Order of two Bloch levels at M in a hexagonal lattice with space group P6/m

A particle in the infinite continuum has H = −∇² + V, with

V = −0.4 C₁ + 0.3 C₂
C₁ = [cos x + cos y + cos(x − y)] cos z
C₂ = cos(3x − y) + cos(2x − 3y) + cos(x + 2y)

The coordinates are the phases bᵢ·r of the cell's reciprocal basis, so ∇² = ∂x² + ∂x∂y + ∂y² + 0.5∂z², with energies in units of ħ²b₁²/2m. Reciprocal vectors G = (h, j, l) have integer entries, and |G|² = h² + hj + j² + 0.5l².

At Bloch vector k = (1/2, 0, 0), sector A is even under (x, y, z) → (−x, −y, −z) and (−x, −y, z). Sector B is even under (x, y, −z), and odd under (−x, −y, −z). Bound their lowest levels, E_A and E_B, and Δ = E_B − E_A.

Bounds are rounded outwards (lower ones down, upper ones up), and each term in a sum's upper bound is rounded up. Percentages, and bounds on Δ for this V, come from the printed numbers.

Term by term V ≥ −(0.4×3 + 0.3×3) = −2.1, and subdividing the cell proves V ≥ v = −1.13.

Sector A has symmetrized waves of kinetic energy 0.25, 0.75, 0.75, …, of which twelve are needed.

function | kinetic energy t | mean square
f₁ = cos(x/2) | 0.25 | 1/2
f₂ = cos(x/2) cos z | 0.75 | 1/4
f₃ = cos(x/2 − y) cos z | 1.25 | 1/4
f₄ = cos(3x/2 − y) cos z | 2.25 | 1/4
f₅ = cos(x/2 + y) cos z | 2.25 | 1/4
f₆ = cos(3x/2) cos z | 2.75 | 1/4
f₇ = cos(5x/2 − y) | 4.75 | 1/2
f₈ = cos(x/2 + 2y) | 5.25 | 1/2
f₉ = cos(3x/2 − 3y) | 6.75 | 1/2
f₁₀ = cos(5x/2 − 3y) | 7.75 | 1/2
f₁₁ = cos(3x/2 + 2y) | 9.25 | 1/2
f₁₂ = cos(7x/2 − y) | 9.75 | 1/2

C₁f₁ = (1/2) f₂ + f₃ + (1/2) f₄ + (1/2) f₅ + (1/2) f₆
C₂f₁ = (1/2) f₇ + (1/2) f₈ + (1/2) f₉ + (1/2) f₁₀ + (1/2) f₁₁ + (1/2) f₁₂
Vf₁ = −0.2 f₂ − 0.4 f₃ − 0.2 f₄ − 0.2 f₅ − 0.2 f₆ + 0.15 f₇ + 0.15 f₈ + 0.15 f₉ + 0.15 f₁₀ + 0.15 f₁₁ + 0.15 f₁₂

So f₁ has energy θ = 0.25, and squared couplings (after normalization) w₂ = 0.2²/2 = 0.02, w₃ = 0.4²/2 = 0.08, w₄ = 0.2²/2 = 0.02, w₅ = 0.2²/2 = 0.02, w₆ = 0.2²/2 = 0.02, w₇ = 0.15² = 0.0225, w₈ = 0.15² = 0.0225, w₉ = 0.15² = 0.0225, w₁₀ = 0.15² = 0.0225, w₁₁ = 0.15² = 0.0225 and w₁₂ = 0.15² = 0.0225. W = V − v is nonnegative with mean 1.13 in f₁, so Cauchy–Schwarz gives W ≥ |Wf₁⟩⟨Wf₁|/⟨f₁, Wf₁⟩ (Aronszajn). This rank-one term lifts the lowest level of −∇² + v from −0.88 to at least E, for any E between that and the next level, −0.38, at which Σ w/(t + v − E) ≤ 1.13²/(E + 0.88) − 1.13. At E = −0.4 the left side is 0.02/0.02 + 0.08/0.52 + 0.04/1.52 + 0.02/2.02 + 0.0225/4.02 + 0.0225/4.52 + 0.0225/6.02 + 0.0225/7.02 + 0.0225/8.52 + 0.0225/9.02 ≤ 1.000 + 0.154 + 0.027 + 0.010 + 0.006 + 0.005 + 0.004 + 0.004 + 0.003 + 0.003 = 1.216 and the right is at least 1.53, so E_A ≥ −0.4. V averages 0 in f₃, so f₁ + u f₃ has energy (0.25 − 0.4 u + 0.625 u²)/(1 + 0.5 u²), and u = 0.37 gives E_A ≤ 0.18.

Sector B starts at t = 0.25, 0.75, 0.75, …, of which eleven are needed.

function | t | mean square
g₁ = sin(x/2) | 0.25 | 1/2
g₂ = sin(x/2) cos z | 0.75 | 1/4
g₃ = sin(3x/2 − y) cos z | 2.25 | 1/4
g₄ = sin(x/2 + y) cos z | 2.25 | 1/4
g₅ = sin(3x/2) cos z | 2.75 | 1/4
g₆ = sin(5x/2 − y) | 4.75 | 1/2
g₇ = sin(x/2 + 2y) | 5.25 | 1/2
g₈ = sin(3x/2 − 3y) | 6.75 | 1/2
g₉ = sin(5x/2 − 3y) | 7.75 | 1/2
g₁₀ = sin(3x/2 + 2y) | 9.25 | 1/2
g₁₁ = sin(7x/2 − y) | 9.75 | 1/2

C₁g₁ = −(1/2) g₂ + (1/2) g₃ + (1/2) g₄ + (1/2) g₅
C₂g₁ = −(1/2) g₆ − (1/2) g₇ − (1/2) g₈ + (1/2) g₉ + (1/2) g₁₀ + (1/2) g₁₁
Vg₁ = 0.2 g₂ − 0.2 g₃ − 0.2 g₄ − 0.2 g₅ − 0.15 g₆ − 0.15 g₇ − 0.15 g₈ + 0.15 g₉ + 0.15 g₁₀ + 0.15 g₁₁

Here θ = 0.25, and w₂ = 0.2²/2 = 0.02, w₃ = 0.2²/2 = 0.02, w₄ = 0.2²/2 = 0.02, w₅ = 0.2²/2 = 0.02, w₆ = 0.15² = 0.0225, w₇ = 0.15² = 0.0225, w₈ = 0.15² = 0.0225, w₉ = 0.15² = 0.0225, w₁₀ = 0.15² = 0.0225 and w₁₁ = 0.15² = 0.0225. Now W has mean 1.13, and E = −0.4 lies between −0.88 and −0.38. The sum is 0.02/0.02 + 0.04/1.52 + 0.02/2.02 + 0.0225/4.02 + 0.0225/4.52 + 0.0225/6.02 + 0.0225/7.02 + 0.0225/8.52 + 0.0225/9.02 ≤ 1.000 + 0.027 + 0.010 + 0.006 + 0.005 + 0.004 + 0.004 + 0.003 + 0.003 = 1.062, against 1.13²/0.48 − 1.13 ≥ 1.53, so E_B ≥ −0.4. V averages 0 in g₂, so g₁ + u g₂ has energy (0.25 + 0.2 u + 0.375 u²)/(1 + 0.5 u²), and u = −0.37 gives E_B ≤ 0.22.

So far −0.58 ≤ Δ ≤ 0.62, which leaves the order open. Now let P project on a sector's n functions of least kinetic energy, listed above or not. Ritz's upper bound ignores the rest. Schur's lower bound keeps the couplings to them, but lowers V to −1.13 among them. Aronszajn's lowers W = V + 1.13 ≥ 0 to WP(PWP)⁻¹PW, and also bounds the second level, which Temple's inequality needs.

sector | n | Ritz (upper) | Schur | Aronszajn | Temple | (upper − best lower)/splitting | time
A | 1 | 0.25 | −0.43 | −0.40 | no bound | 759% | 5 ms
A | 3 | 0.21 | −0.15 | −0.10 | −3.08 | 362% | 4 ms
A | 10 | 0.105 | 0.063 | 0.066 | −0.403 | 46% | 6 ms
A | 22 | 0.091 | 0.072 | 0.073 | −0.228 | 21% | 9 ms
A | 50 | 0.0807 | 0.0750 | 0.0751 | −0.0578 | 6.5% | 15 ms
A | 113 | 0.075740 | 0.075677 | 0.075678 | 0.072995 | 0.072% | 64 ms
A | 219 | 0.0756856 | 0.0756819 | 0.0756819 | 0.0754299 | 0.0043% | 0.2 s
B | 1 | 0.25 | −0.42 | −0.40 | no bound | 759% | 4 ms
B | 3 | 0.213 | 0.119 | 0.119 | no bound | 110% | 5 ms
B | 10 | 0.192 | 0.149 | 0.152 | −0.155 | 47% | 5 ms
B | 22 | 0.178 | 0.157 | 0.158 | −0.054 | 23% | 8 ms
B | 50 | 0.1662 | 0.1606 | 0.1607 | 0.0775 | 6.4% | 16 ms
B | 113 | 0.161430 | 0.161368 | 0.161369 | 0.159527 | 0.071% | 47 ms
B | 219 | 0.1613770 | 0.1613729 | 0.1613729 | 0.1611837 | 0.0048% | 0.2 s

Hence 0.0856873 ≤ Δ ≤ 0.0856951, and A is lower. Among all the levels at this k (uncertified), E_A is band 1 and E_B is band 2.

First-order perturbation theory gives Δ = 0, missing the splitting. Second order gives 0.25 − 0.02/0.5 − 0.08/1 − 0.04/2 − 0.02/2.5 − 0.0225/4.5 − 0.0225/5 − 0.0225/6.5 − 0.0225/7.5 − 0.0225/9 − 0.0225/9.5 ≈ 0.08117 for A, which is provably too high, by about 6.4% of |Δ|. For B it gives 0.25 − 0.02/0.5 − 0.04/2 − 0.02/2.5 − 0.0225/4.5 − 0.0225/5 − 0.0225/6.5 − 0.0225/7.5 − 0.0225/9 − 0.0225/9.5 ≈ 0.16117, which is provably too low, by about 0.24% of |Δ|.

With λV in place of V, the two unrounded second-order sums predict Δ ≈ 0.08 λ².

λ | predicted | certified Δ
−1 | 0.0800 | [0.112, 0.113]
0.25 | 0.00500 | [0.00496, 0.00497]
0.5 | 0.0200 | [0.0202, 0.0203]
1 | 0.0800 | [0.0856, 0.0857]
2 | 0.320 | [0.318, 0.319]
4 | 1.28 | [0.811, 0.814]